Bazley's bounds for two particles on a sphere, with softened dipolar repulsion

Two spin-½ fermions on the surface of a sphere in ℝ³ have H = −½(∇₁² + ∇₂²) + V, with V = 1/(1 + r³) along the chord r, for unit radius. E is the lowest level of symmetry ¹P°, whose states are functions of r times z₁ + z₂.

Bounds are rounded outwards (lower ones down, upper ones up). Gaps come from the printed numbers.

Write the state as f(r) times the free state with orbital momenta 0 and 1. On f, H = 1 + K + V, and means ⟨…⟩ have the weight r(4 − r²) on [0, 2]. Here Krᵏ = ¼k(k + 4) rᵏ − k² rᵏ⁻², so Kr² = −4 + 3r² and Kr⁴ = −16r² + 8r⁴. ⟨Krᵏ⟩ = 0 and ⟨r⟩ = 16/15 give ⟨r²⟩ = 4/3, ⟨r³⟩ = 64/35, ⟨r⁴⟩ = 8/3, ⟨r⁵⟩ = 256/63, ⟨r⁶⟩ = 32/5, ⟨r⁷⟩ = 1024/99, ⟨r⁸⟩ = 256/15, ⟨r⁹⟩ = 4096/143 and ⟨r¹¹⟩ = 16384/195.

K has eigenfunctions f₀ = 1, f₁ = 1 − (3/4)r² and f₂ = 1 − 2r² + (5/8)r⁴, at 0, 3 and 8, and ⟨f₁²⟩ = ⟨1 − (3/2)r² + (9/16)r⁴⟩ = 1 − 2 + 3/2 = 1/2 and ⟨f₂²⟩ = ⟨1 − 4r² + (21/4)r⁴ − (5/2)r⁶ + (25/64)r⁸⟩ = 1 − 16/3 + 14 − 16 + 20/3 = 1/3. If P projects on the first n, Schwarz's inequality gives Bazley's V ≥ P(PV⁻¹P)⁻¹P. K plus this smaller operator is an n × n matrix with all other levels untouched, so its levels are lower bounds. V⁻¹ = 1 + r³ needs
⟨f₀|1 + r³|f₀⟩ = ⟨1 + r³⟩ = 1 + 64/35 = 99/35
⟨f₀|1 + r³|f₁⟩ = ⟨1 − (3/4)r² + r³ − (3/4)r⁵⟩ = 1 − 1 + 64/35 − 64/21 = −128/105
⟨f₁|1 + r³|f₁⟩ = ⟨1 − (3/2)r² + r³ + (9/16)r⁴ − (3/2)r⁵ + (9/16)r⁷⟩ = 677/330
⟨f₀|1 + r³|f₂⟩ = ⟨1 − 2r² + r³ + (5/8)r⁴ − 2r⁵ + (5/8)r⁷⟩ = 64/385
⟨f₁|1 + r³|f₂⟩ = ⟨1 − (11/4)r² + r³ + (17/8)r⁴ − (11/4)r⁵ − (15/32)r⁶ + (17/8)r⁷ − (15/32)r⁹⟩ = −3968/5005
⟨f₂|1 + r³|f₂⟩ = ⟨1 − 4r² + r³ + (21/4)r⁴ − 4r⁵ − (5/2)r⁶ + (21/4)r⁷ + (25/64)r⁸ − (5/2)r⁹ + (25/64)r¹¹⟩ = 4931/3465.
Normalized, V⁻¹ ≈ [[2.829, −1.724, 0.2879], [−1.724, 4.103, −1.942], [0.2879, −1.942, 4.269]], which is inverted before rounding.
n = 1 gives the level 1/(99/35) ≈ 0.354 < 3, so E − 1 ≥ 0.353.
For n = 2, inverting and adding K gives [[0.475, 0.200], [0.200, 3.328]], with lowest eigenvalue 1.9015 − √(1.4265² + 0.200²) ≈ 0.461 < 8, so E − 1 ≥ 0.461.
For n = 3, inverting and adding K gives [[0.495, 0.245, 0.078], [0.245, 3.432, 0.180], [0.078, 0.180, 8.311]], with lowest eigenvalue 0.474 < 15, so E − 1 ≥ 0.474.

Rayleigh–Ritz in the same functions gives upper bounds. Here are the bounds on E − 1, with gaps relative to V's shift of this level, about 0.475.
n | lower | upper | gap
1 | 0.353 | 0.497 | 30%
2 | 0.461 | 0.476 | 3.2%
4 | 0.474619 | 0.474708 | 0.019%
8 | 0.4747037 | 0.4747059 | 0.00046%
16 | 0.4747058567 | 0.4747058586 | 4.0×10⁻⁷%
Altogether 1.4747058567 ≤ E ≤ 1.4747058586.